How much do the electrons of At⁷⁺ repel?

The astatine ion At⁷⁺ has 78 electrons and a fixed nucleus, with H = Σᵢ(−½∇ᵢ² − 85/rᵢ) + W (continuum, nonrelativistic, atomic units), where W sums 1/rᵢⱼ over 3003 pairs. Bound ⟨W⟩ and ⟨Σ1/rᵢ⟩ in an exact ground state, of energy E.

Bounds are rounded outwards (lower ones down, upper ones up). The gap and percentages come from the printed numbers.

The Hartree–Fock determinant [Xe] 4f¹⁴ 5d¹⁰ ¹S gives E ≤ −21256. So for any number t, a lower bound L on H + tW gives, in the ground state, t⟨W⟩ ≥ L − E ≥ L + 21256. Smearing the 78 electrons to Gaussians of width s lowers their repulsion, and their difference from a screening charge (charges q shaped like exp(−r²/a²)) has a positive Coulomb energy. Dropping that square gives Onsager's inequality W ≥ Σᵢu(rᵢ) − D, with u(r) = maxₛ[Σq erf(r/√(a² + s²))/r − 1/(√(2π)s)] and D = ΣΣqq′/√(π(a² + a′²)). That leaves independent electrons, whose lowest levels we add up. At t = 0, (q, a) = (3.5, 0.024), (14.7, 0.089), (33.9, 0.28), (25.5, 0.75) gives D ≤ 8088.28 (the unrounded sum of self-energies near 204, 969, 1637, 346 and cross terms near 630, 476, 134, 1914, 560, 1218). At a few radii, with one term for each Gaussian and the smeared electron's self-energy last, adding the terms as rounded:

r | best s | u(r) | screened charge 85 − ru
0.01 | 0.013 | 138 + 184 + 136 + 38 − 31 = 465 | 80.4
0.03 | 0.017 | 99 + 177 + 136 + 38 − 23 = 427 | 72.2
0.1 | 0.037 | 35.0 + 126.1 + 130.0 + 38.1 − 10.8 = 318.4 | 53.2
0.3 | 0.087 | 11.7 + 49.0 + 96.3 + 36.2 − 4.6 = 188.6 | 28.4
1 | 0.31 | 3.50 + 14.70 + 33.88 + 23.42 − 1.29 = 74.21 | 10.8
3 | 1.2 | 1.17 + 4.90 + 11.29 + 8.48 − 0.33 = 25.51 | 8.5

Lower bounds on the filled levels of −½∇² − 85/r + u are 1s² −3161.41, 2s² −545.30, 2p⁶ −527.83, 3s² −136.84, 3p⁶ −128.06, 3d¹⁰ −111.18, 4s² −35.14, 4p⁶ −31.12, 4d¹⁰ −23.56, 4f¹⁴ −13.19, 5s² −9.56, 5p⁶ −8.08, 5d¹⁰ −5.53, so E ≥ −13534.40 − 8088.28 ≥ −21623. That gap, 367 or 1.7% of the upper bound's size, gets divided by t, so t can't be small, while a large t distorts the atom.

The ground state's kinetic energy is |E| (virial theorem), so rescaling it gives the sharper 2|E| − t⟨W⟩ ≤ 2√(|E||L|). As |E| − √(|E||L|) grows with |E| here, 21256 may stand for |E|. The table shows both versions.

t | L | ⟨W⟩, plain | ⟨W⟩, rescaled
−1 | −31501 | ≤ 10245 | ≤ 9241
−0.95 | −30908 | ≤ 10160 | ≤ 9212
−0.7 | −28090 | ≤ 9763 | ≤ 9084
−0.5 | −26021 | ≤ 9530 | ≤ 9049
−0.3 | −24125 | ≤ 9564 | ≤ 9261
−0.2 | −23243 | ≤ 9935 | ≤ 9714
−0.1 | −22409 | ≤ 11530 | ≤ 11378
0.07 | −21105 | ≥ 2157 | ≥ 2160
0.15 | −20552 | ≥ 4693 | ≥ 4732
0.2 | −20232 | ≥ 5120 | ≥ 5183
0.3 | −19645 | ≥ 5370 | ≥ 5475
0.5 | −18687 | ≥ 5138 | ≥ 5303
0.7 | −17904 | ≥ 4788 | ≥ 4993

At t = −0.5, with u and D multiplied by 0.5, (q, a) = (2.6, 0.02), (11, 0.068), (32.8, 0.19), (31.5, 0.44) gives 0.5D ≤ 5250.13 (the unrounded sum of self-energies near 67.4, 355, 1129, 450 and cross terms near 228, 252, 105, 1009, 439, 1216) and, per electron, the lower bounds 1s² −3351.74, 2s² −693.77, 2p⁶ −683.89, 3s² −245.10, 3p⁶ −239.58, 3d¹⁰ −229.04, 4s² −112.96, 4p⁶ −109.94, 4d¹⁰ −104.20, 4f¹⁴ −96.21, 5s² −63.30, 5p⁶ −61.69, 5d¹⁰ −58.68, so H + tW ≥ −20770.48 − 5250.13 ≥ −26021. Hence ⟨W⟩ ≤ 2(21256 − √(21256 × 26021))/(−0.5) ≤ 9049.

At t = 0.3, with u and D multiplied by 1.3, (q, a) = (4.3, 0.028), (15.5, 0.1), (29.1, 0.33), (17.4, 0.98) gives 1.3D ≤ 7725.89 (the unrounded sum of self-energies near 342, 1246, 1331, 160 and cross terms near 941, 554, 112, 1919, 402, 718) and, per electron, the lower bounds 1s² −3092.29, 2s² −498.17, 2p⁶ −476.36, 3s² −110.71, 3p⁶ −100.59, 3d¹⁰ −81.27, 4s² −20.74, 4p⁶ −16.66, 4d¹⁰ −9.22, 5s² −1.78, 5p⁶ −0.69, 14 at the edge of the continuum −0.01, 6s² −0.01, 6p⁶ −0.01, 7s² −0.01, so H + tW ≥ −11918.32 − 7725.89 ≥ −19645. Hence ⟨W⟩ ≥ 2(21256 − √(21256 × 19645))/0.3 ≥ 5475.

So 5475 ≤ ⟨W⟩ ≤ 9049, around the determinant's 7793. The width is 46% of that value and 9.7 times the energy gap, and rescaling removed 14% of the plain interval. The virial theorem also gives 85⟨Σ1/rᵢ⟩ = ⟨W⟩ + 2|E|, so ⟨Σ1/rᵢ⟩ is between (5475 + 42512)/85 ≥ 564 and (9049 + 43246)/85 ≤ 616. The determinant has 2 × 84.5 + 2 × 20.0 + 6 × 20.0 + 2 × 7.8 + 6 × 7.8 + 10 × 7.7 + 2 × 3.5 + 6 × 3.4 + 10 × 3.2 + 14 × 2.9 + 2 × 1.5 + 6 × 1.4 + 10 × 1.2 ≈ 592, subshell by subshell. The ratio of repulsion to nuclear attraction, ⟨W⟩/(⟨W⟩ + 2|E|), lies between 0.112 and 0.176.